The monomer–dimer gas on the square-centred square–octagon lattice with two types of bond

The infinite square-centred square–octagon lattice has sites A to E in each cell (r₁,r₂). With a bare letter meaning cell 0, the bonds of type 1 are the translates of A–C, A–E(0,−1), B–C, B–D(−1,0), C–D and C–E; those of type 2 are the translates of A–B, A–D, B–E and D–E. Dimers cover bonds, no two sharing a site, with activity z on type 1 and 2z on type 2, where z = 1/2. Bound the pressure p = lim (ln Z)/N per site.

Bounds are rounded outwards (lower ones down, upper ones up). Gaps and percentages come from the printed numbers.

By Heilmann–Lieb the matching polynomial's roots are real, with squares x ≤ 4×5 = 20, as a path continues along bonds of total weight at most 5. So p is the mean of g(x) = ½ ln(1 + (1/2)x), whose derivatives alternate in sign. By Godsil, ⟨xᵏ⟩ counts closed walks of length 2k on the tree of self-avoiding paths, each outward step weighted by its activity over z.

From A, B, D or E, the paths of 1, 2, … steps weigh 6, 24, 90, 282, 896, and the closed walks of 2, 4, … steps 6, 6² + 3 + 5 + 2×2×4 = 60, 6³ + 2×6×24 + 3² + 5² + 2×2×4² + 90 = 692, then 8506 and 108334.
From C, the paths of 1, 2, … steps weigh 4, 20, 68, 252, 812, and the closed walks of 2, 4, … steps 4, 4² + 4×5 = 36, 4³ + 2×4×20 + 4×5² + 68 = 392, then 4636 and 57392.
With four rings of 3 bonds per cell, of total weight 8, the mean first departs from that on the tree of all non-reversing paths at k = 3: 3208/5 − 6×8/5 = 632.

For k = 0, 1, …, the moments mₖ = ⟨xᵏ⟩ begin 1, 28/5, 276/5, 632, 7732, 490728/5, 6381672/5, 84463904/5. The means of (20 − x)xᵏ begin 72/5, 284/5, 472, 4908, 282472/5, 3432888/5.

A Gauss, Radau or Lobatto rule replaces the spectrum by a few weighted nodes with the same moments up to order K, fixing none, one or both ends of x's range as nodes. The others are the roots of a polynomial that is orthogonal under the weight which vanishes at those ends. The rule integrates a Hermite interpolant of g, whose remainder has one sign, so rules with a node at 0 give lower bounds and the others upper bounds.
K = 1: Lobatto gives (18/25) g(0) + (7/25) g(20), so p ≥ 0.335.
   Gauss gives g(28/5), so p ≤ 0.668.
K = 2: Radau gives (149/345) g(0) + (196/345) g(69/7), so p ≥ 0.505.
   Radau gives 0.8969 g(71/18) + (149/1445) g(20) ≈ 0.4885 + 0.1236, so p ≤ 0.613.
K = 3: Lobatto gives 0.3782 g(0) + 0.5847 g(590/71) + 0.03706 g(20) ≈ 0 + 0.479 + 0.044, so p ≥ 0.523.
   Gauss, from the roots of 149x² − 2018x + 3076, gives 0.6167 g(1.751) + 0.3833 g(11.79) ≈ 0.194 + 0.370, so p ≤ 0.564.
K = 4: Radau, from the roots of 769x² − 13145x + 42785, gives 0.2716 g(0) + 0.4391 g(4.374) + 0.2893 g(12.72) ≈ 0 + 0.254 + 0.289, so p ≥ 0.543.
   Radau, from the roots of 5579x² − 68540x + 87485, gives 0.5697 g(1.447) + 0.4180 g(10.84) + 0.01226 g(20) ≈ 0.155 + 0.389 + 0.015, so p ≤ 0.559.
K = 5: Lobatto, from the roots of 87485x² − 1394228x + 4026395, gives 0.2494 g(0) + 0.4246 g(3.789) + 0.3221 g(12.15) + 0.003937 g(20) ≈ 0 + 0.2256 + 0.3151 + 0.0047, so p ≥ 0.5454.
   Gauss, from the roots of 58109x³ − 1205688x² + 6109611x − 4384732, gives 0.4444 g(0.8565) + 0.32444 g(6.6565) + 0.23117 g(13.236) ≈ 0.0792 + 0.2377 + 0.2347, so p ≤ 0.5516.

Gaps are relative to the last row's midpoint, p ≈ 0.549, and some odd K are skipped.
K | p ≥ | p ≤ | gap/p
6 | 0.5477 | 0.5505 | 0.51%
7 | 0.5480 | 0.5491 | 0.20%
8 | 0.54836 | 0.54885 | 0.089%
10 | 0.548504 | 0.548598 | 0.017%
12 | 0.548530 | 0.548548 | 0.0033%
14 | 0.5485370 | 0.5485405 | 0.00064%
These rules and 14 exact moments took 0.3 s. The Mayer series begins 7/5 − 69/20 + 79/6 − 1933/32 ≈ −49.29, with growing terms. At K = 8, knowing only x ≤ 40 gives p ≤ 0.54894, and having no ceiling p ≤ 0.54903, which multiply the gap by 1.2 and 1.4.

The covered share of the sites is ρ = ⟨zx/(1 + zx)⟩. Its derivatives in x alternate too, and the rules without the top node are Padé approximants. These are the first few.
ρ ≤ 28z/(5 + 28z) ≤ 0.7369
ρ ≥ 196z/(35 + 345z) ≥ 0.4722
ρ ≤ (4172z + 15380z²)/(745 + 10090z + 15380z²) ≤ 0.6156
ρ ≥ (21532z + 155816z²)/(3845 + 65725z + 213925z²) ≥ 0.5512
ρ ≤ (1627052z + 17721180z² + 21923660z³)/(290545 + 6028440z + 30548055z² + 21923660z³) ≤ 0.5836
K = 14 gives 0.570403 ≤ ρ ≤ 0.570439. The Bethe approximation, which ignores rings, gives p ≈ 0.5510, and that lies 0.45% of p above the upper bound.